Bi–H stretches of bismuthine with 2 quanta

In bismuthine (SMILES [BiH3]), take 3 Bi–H bonds that share their Bi atom, and no other motion. With Δrᵢ a bond's extension and Morse parameters a = 1.33 Å⁻¹, let xᵢ = aᵢΔrᵢ ∈ ℝ, pᵢ = −i∂/∂xᵢ and yᵢ = 1 − exp(−xᵢ). Masses, angles and B3LYP/def2-TZVPP force constants, rounded, give in cm⁻¹

H = 29.7(p₁² + p₂² + p₃²) + 27200(y₁² + y₂² + y₃²) − 160(y₁y₂ + y₁y₃ + y₂y₃).

With eigenvalues E₀ ≤ E₁ ≤ … counted by multiplicity, enclose the cluster E₄ to E₉, in which the bonds share 2 quanta. All claims are about this model, not about experiment.

Bounds, including derived ones and the highest Ritz value, are rounded outwards (lower ones down, upper ones up), and the fraction paid for each cross term is rounded up. Percentages come from the printed numbers.

Uncoupled, the Morse levels are 1797.598(v + ½) − 29.7(v + ½)². In products of those states the cluster's diagonal energies are 6090.6 for |200⟩, |020⟩, |002⟩; 6149.9 for |110⟩, |101⟩, |011⟩. Moving one quantum gives elements such as ⟨200|H|110⟩ = −3.5 and ⟨110|H|101⟩ = −2.5; for harmonic bonds 1 and 2 with a single quantum it would be −80/30.26 = −2.6, where 30.26 is √(27200/29.7). The eigenvalues of this block are the usual local-mode estimate, and are not bounds.

To count levels, pay for each cross term out of its two squares (2|ab| ≤ a² + b²). That leaves 1 of the pᵢ² terms and 0.994 of the yᵢ² terms, so H is at least a sum of Morse oscillators with levels 1792.197(v + ½) − 29.7(v + ½)². It gives E₄ ≥ 6072.2, which is 17.4 too low. But it has just 10 states with at most 2 quanta, and the lowest of the others, |003⟩, proves E₁₀ ≥ 7686.2.

That is 1534 above the highest Ritz value in those 10 products, 6152.58, so Temple's inequality, with that Ritz vector's variance, gives E₉ ≥ 6152.53. For the other levels it would divide by spacings inside the cluster. Lehmann's method needs only the outer gap: if (H − λ)(H − 7686.2) is negative on a j-dimensional space, then E_(10−j) > λ. The table gives the distance between Lehmann's and Ritz's bounds before rounding (but with their floating-point margins), for three levels and for the widest in the cluster, which is also given relative to the cluster's spread of 63.0.

quanta in the basis | functions | E₀ | E₄ | E₉ | widest | widest/spread | time
≤ 2 | 10 | 0.00027 | 0.036 | 0.033 | 0.056 | 0.089% | 40 ms
≤ 4 | 35 | 1.5×10⁻⁶ | 0.0033 | 0.0024 | 0.0038 | 0.0060% | 50 ms
≤ 6 | 84 | 5.6×10⁻⁸ | 3.8×10⁻⁵ | 2.1×10⁻⁵ | 3.8×10⁻⁵ | 6.0×10⁻⁵% | 90 ms
≤ 8 | 165 | 7.7×10⁻⁸ | 6.9×10⁻⁷ | 3.3×10⁻⁷ | 6.9×10⁻⁷ | 1.1×10⁻⁶% | 300 ms

The best enclosures are 2673.98508 ≤ E₀ ≤ 2673.98509 and the following. The last column is the Ritz state's weight on products with all quanta in one bond, uncertified.

level | enclosure | block's eigenvalue | which is | weight
E₄ | [6089.58788, 6089.58789] | 6089.6057 | too high | 0.98
E₅, E₆ | [6090.50928, 6090.50929] | 6090.5282 | too high | 1.00
E₇ | [6145.68606, 6145.68607] | 6145.7067 | too high | 0.02
E₈, E₉ | [6152.55414, 6152.55415] | 6152.5704 | too high | 0.003

The same calculation encloses the lower clusters. The lowest 3 levels of a cluster span [7.5429, 7.5430] with 1 quantum and [0.92139, 0.92141] with 2. So for these Bi–H bonds the span provably shrinks from 1 to 2 quanta.

Gaps and ratios use the printed bounds unless stated. Intermediate decimals and uncertified values are each rounded from full precision.